Sharing out the kinetic energy in H₅⁴⁺ as an uneven chain

Nuclei 1–5, each of charge 1, are fixed on the z axis at 0, 1.8, 3, 4.2 and 6. An electron in ℝ³, at distances r₁, …, r₅ from them, has H = −½Δ − 1/r₁ − … − 1/r₅ in atomic units. How well do fragments of fewer than 5 nuclei bound its ground energy E from below?

Bounds are rounded outwards (lower ones down, upper ones up). Gaps, and the percentages of them closed, come from the printed bounds.

The point group D∞h makes the sites within {1,5} and {2,4} equivalent. The distances are
site | to 1 | to 2 | to 3 | to 4 | to 5
1 | 0 | 1.8 | 3 | 4.2 | 6
2 | 1.8 | 0 | 1.2 | 2.4 | 4.2
3 | 3 | 1.2 | 0 | 1.2 | 3

If H is an average of Hamiltonians with charges on fewer sites, E is at least the average of their ground energies, since H's ground state is a trial state for each of these fragments. If each fragment's weight is shared among its images under D∞h, it's enough to match the total charges 2 on {1,5}, 2 on {2,4} and 1 on {3}. Single atoms do best with charge 5 each and the weights 2/5, 2/5 and 1/5, which gives E ≥ −12.5. For more sites, a search with linear programs picks weights, and charges in steps of 0.5. Pairs are certified in spheroidal coordinates, larger fragments by Birman–Schwinger.

With nearest-neighbour pairs:
−½Δ − 3/r₁ − 3/r₂ (sites 1.8 apart) ≥ −6.334, weight 2/3
−½Δ − 3/r₃ ≥ −4.5, weight 1/3
The charges add up: (2/3)(3) = 2 on {1,5}; (2/3)(3) = 2 on {2,4}; (1/3)(3) = 1 on {3}. So E ≥ −(2/3)(6.334) − (1/3)(4.5) ≥ −5.723.

With all pairs:
−½Δ − 2.5/r₁ − 2.5/r₃ (sites 3 apart) ≥ −3.983, weight 2/5
−½Δ − 2.5/r₁ − 2.5/r₄ (sites 4.2 apart) ≥ −3.723, weight 2/5
−½Δ − 2.5/r₂ − 2.5/r₄ (sites 2.4 apart) ≥ −4.242, weight 1/5
The charges add up: (2/5)(2.5) + (2/5)(2.5) = 2 on {1,5}; (2/5)(2.5) + (1/5)(5) = 2 on {2,4}; (2/5)(2.5) = 1 on {3}. So E ≥ −(2/5)(3.983) − (2/5)(3.723) − (1/5)(4.242) ≥ −3.931.

With triples:
−½Δ − 1.5/r₁ − 1.5/r₂ − 2/r₄ (sites 1.8, 4.2, 2.4 apart) ≥ −3.042, weight 4/13
−½Δ − 1.5/r₁ − 1.5/r₃ − 1.5/r₅ (sites 3, 6, 3 apart) ≥ −2.151, weight 4/13
−½Δ − 2/r₁ − 2/r₃ − 2/r₅ ≥ −3.352, weight 2/13
−½Δ − 2/r₂ − 1/r₃ − 2/r₄ (sites 1.2, 2.4, 1.2 apart) ≥ −3.981, weight 3/13
The charges add up: (4/13)(1.5) + (4/13)(3) + (2/13)(4) = 2 on {1,5}; (4/13)(3.5) + (3/13)(4) = 2 on {2,4}; (4/13)(1.5) + (2/13)(2) + (3/13)(1) = 1 on {3}. So E ≥ −(4/13)(3.042) − (4/13)(2.151) − (2/13)(3.352) − (3/13)(3.981) ≥ −3.033.

With quadruples:
−½Δ − 1.5/r₁ − 1/r₂ − 1/r₃ − 1.5/r₄ (sites 1.8, 3, 4.2, 1.2, 2.4, 1.2 apart) ≥ −3.030, weight 8/13
−½Δ − 1/r₁ − 1/r₂ − 1/r₃ − 1.5/r₅ (sites 1.8, 3, 6, 1.2, 4.2, 3 apart) ≥ −2.229, weight 2/13
−½Δ − 1.5/r₁ − 0.5/r₂ − 1.5/r₃ − 1.5/r₅ ≥ −2.564, weight 2/13
−½Δ − 1.5/r₁ − 1.5/r₂ − 1.5/r₄ − 1.5/r₅ (sites 1.8, 4.2, 6, 2.4, 4.2, 1.8 apart) ≥ −3.068, weight 1/13
The charges add up: (8/13)(1.5) + (2/13)(2.5) + (2/13)(3) + (1/13)(3) = 2 on {1,5}; (8/13)(2.5) + (2/13)(1) + (2/13)(0.5) + (1/13)(3) = 2 on {2,4}; (8/13)(1) + (2/13)(1) + (2/13)(1.5) = 1 on {3}. So E ≥ −(8/13)(3.030) − (2/13)(2.229) − (2/13)(2.564) − (1/13)(3.068) ≥ −2.838.

All 5 nuclei together, with 20 Sturmian shells each, give −2.7389 ≤ E ≤ −2.7368 in 0.8 s. Gaps are measured from −2.7368.
fragments | site sets tried | lower | gap/(−E) | previous gap closed | added time
atoms | 3 | −12.5 | 357% | – | –
nearest-neighbour pairs | 2 | −5.723 | 109% | 69% | 0.3 s
all pairs | 6 | −3.931 | 44% | 60% | 0.3 s
triples | 6 | −3.033 | 11% | 75% | 8.5 s
quadruples | 3 | −2.838 | 3.7% | 66% | 11 s

By weight, the chosen pairs are 3.36 apart, against 2.88 over all 10 pairs. Searching again without one pair and its equivalents takes −3.931 to −4.476 for {1,3}, −4.170 for {2,4} and −3.999 for {1,4}. The pair bound lets each fragment choose its own state, with these uncertified moments:
state | ⟨−½Δ⟩ | ⟨1/r⟩ at 1,5 | ⟨1/r⟩ at 2,4 | ⟨1/r⟩ at 3
{1,3}, charges 2.5, 2.5 | 3.01 | 1.40 | – | 1.40
{1,4}, charges 2.5, 2.5 | 3.11 | 1.37 | 1.37 | –
{2,4}, charges 2.5, 2.5 | 2.87 | – | 1.42 | –
all 5 | 0.93 | 0.356 | 0.866 | 1.23
On average they pay 3.02 of kinetic energy for 6.95 of attraction, where the real state pays 0.93 for 3.7.

The nuclei repel by at least 4.503, so the −3.931 from all pairs, unlike the atoms' bound, puts this geometry above −0.5, the energy of hydrogen and 4 distant bare nuclei.